Moment hierarchy for the transverse-field Ising ferromagnet on a bond-depleted face-centred cubic lattice, J = (−0.2, −1, −0.5), h = 3

Spins 1/2 with Pauli matrices X, Y, Z sit on an infinite face-centred cubic lattice with 1/6 of its bonds removed. Its 3D cell has four sites (A1 to A4), and A2(−1,0,0) is A2 shifted by (−1,0,0) cells. Each cell's 20 bonds form three symmetry classes:
class 1, J₁ = −0.2: A1–A2, A1–A2(−1,0,0), A1–A2(0,1,0), A1–A2(−1,1,0), A3–A4, A3–A4(1,0,0), A3–A4(0,−1,0), A3–A4(1,−1,0) (making sheets)
class 2, J₂ = −1: A1–A3, A1–A3(−1,1,0), A2–A4(1,0,1), A2–A4(0,−1,1) (making chains)
class 3, J₃ = −0.5: A1–A1(1,0,0), A1–A1(0,1,0), A2–A2(1,0,0), A2–A2(0,1,0), A3–A3(1,0,0), A3–A3(0,1,0), A4–A4(1,0,0), A4–A4(0,1,0) (making sheets)
H = Σ J ZᵢZⱼ − h Σ Xᵢ counts each bond once, with h = 3. Bound the ground-state energy per site, e.

Bounds and proved ranges are rounded outwards (lower ends down, upper ends up), and a tiny safety margin can shift even round values. Gaps and percentages come from the printed numbers.

Let z₁, z₂, z₃ be the means of ⟨ZZ⟩ over each class and x that of ⟨X⟩ over the sites. Then e = −0.4 z₁ − z₂ − z₃ − 3x. A site's X term anticommutes with its half of its bonds, of norm 2.4. Their squares add, so e ≥ −√(3² + 2.4²) ≥ −3.8419.

Any state bounds e from above. These repeat a unit along the given cell vectors, perhaps with commuting or disjoint gates on top, so that interval arithmetic can evaluate them on the infinite lattice.
optimized unit | repeated by | e ≤
four unentangled spins | (1,0,0) (0,1,0) (0,0,1) | −3.3375 + 10⁻⁶
four spins with 20 commuting gates exp(−iθSᶻSᶻ), one a bond, in local axes | (1,0,0) (0,1,0) (0,0,1) | −3.3526
two 12-site clusters | (2,0,0) (0,3,0) (0,0,1) | −3.3475
two 12-site clusters joined by six 4-site gates | (2,−2,0) (1,2,0) (0,0,1) | −3.3507

The matrix ⟨P†Q⟩ over any list of operators is positive semidefinite in every state. A ground state averaged over symmetries keeps its energy, so entries can be equated under translations and 16 point operations, and many vanish or coincide by spin symmetries and time reversal. Optimizing over the remaining entries, or moments, is a semidefinite program, whose dual certificate is verified in interval arithmetic. The list is centred on A1, with 1 included, and reach is the sum of an operator's sites' distances from the centre, in bonds. For example, with A1, A2, A3, A1(1,0,0) as sites 0 to 3, the matrix's real part includes
P \ Q | Z₀ | Z₁ | Z₂ | Z₃ | iY₀
Z₀ | 1 | z₁ | z₂ | z₃ | x
Z₁ | z₁ | 1 | ⟨Z₁Z₂⟩ | z₁ | 0
Z₂ | z₂ | ⟨Z₁Z₂⟩ | 1 | ⟨Z₂Z₃⟩ | 0
Z₃ | z₃ | z₁ | ⟨Z₂Z₃⟩ | 1 | 0
iY₀ | x | 0 | 0 | 0 | 1

rung | operators added (how many) | moments | e ≥ | relative gap to −3.3526 | uncertified z₁, z₂, z₃, x | seconds
1 | X, Y, Z to reach 1 (33); H's own bond strings to reach 1 (10) | 60 | −3.4345 | 2.4% | 0.55, 0.59, 0.57, 0.68 | <0.1
2 | X, Y, Z to reach 2 (141); H's own bond strings to reach 2 (22) | 312 | −3.3864 | 1.0% | 0.57, 0.61, 0.58, 0.66 | 0.2
3 | other Pauli strings on bonds to reach 2 (176) | 1344 | −3.3668 | 0.42% | 0.56, 0.59, 0.57, 0.66 | 2
4 | X, Y, Z to reach 3 (381); H's own bond strings to reach 4 (142) | 4063 | −3.3620 | 0.28% | 0.57, 0.59, 0.58, 0.65 | 37

Starting from rung 3's −3.3668, each group of operators is either dropped or extended by one shell, and the extensions' gains were used to choose rung 4:
operators | e ≥ if dropped | next reach (how many) | moments | e ≥ if extended
X, Y, Z | −3.3987 | 3 (381) | 2690 | −3.3623
H's own bond strings | −3.3668 | 3 (88) | 2085 | −3.3663
other Pauli strings on bonds | −3.3864 | not run | – | –
Dropping X, Y, Z costs most, 0.0319 or 225% of that rung's gap. Of the extensions that were run, that of X, Y, Z gains most, 0.0045 or 32% of that rung's gap.

Rung 4 raises the −3.8419 found by hand to −3.3620, with a separate certificate that isn't printed. So −3.3620 ≤ e ≤ −3.3526, which is 0.0151 to 0.0245 below the unentangled state's −3.3375. Quantum Monte Carlo on 1600 sites at temperature 1/10 gives an uncertified −3.3546 ± 0.0011. Minimizing and maximizing a mean under rung 3 and e ≤ −3.3526 bounds it too.
symmetry-averaged mean | rung 4, uncertified | best trial state | proved range
z₁ | 0.566 | 0.580 | 0.438 to 0.667
z₂ | 0.594 | 0.598 | 0.485 to 0.684
z₃ | 0.578 | 0.586 | not run
x | 0.655 | 0.645 | 0.577 to 0.741
ZZ on A1–A3(−1,0,0) (2 steps) | 0.572 | not run | 0.446 to 0.672
ZZ on A1–A4 (2 steps) | 0.561 | not run | 0.424 to 0.668
ZZ on A1–A3(−2,0,0) (3 steps) | 0.561 | not run | 0.426 to 0.671
ZZ on A1–A4(1,1,0) (3 steps) | 0.558 | not run | not run

At other values of h, rung 3 and a state with commuting gates, its repeating unit and angles chosen afresh for each row, give these bounds, beside the rung's uncertified means:
h | e ≥ | e ≤ | relative gap | z₁ | z₂ | z₃ | x | ZZ on A1–A3(−1,0,0)
0 | −2.4001 | −2.3999 | 0.0083% | 1.00 | 1.00 | 1.00 | 0.00 | 1.00
1 | −2.5047 | −2.5043 | 0.016% | 0.96 | 0.96 | 0.96 | 0.21 | 0.96
2 | −2.8235 | −2.8196 | 0.14% | 0.81 | 0.82 | 0.82 | 0.43 | 0.82
4 | −4.1418 | −4.1153 | 0.64% | 0.20 | 0.27 | 0.24 | 0.89 | 0.21
5 | −5.0896 | −5.0787 | 0.21% | 0.04 | 0.12 | 0.08 | 0.97 | 0.05
7 | −7.0595 | −7.0565 | 0.043% | 0.02 | 0.08 | 0.04 | 0.99 | 0.02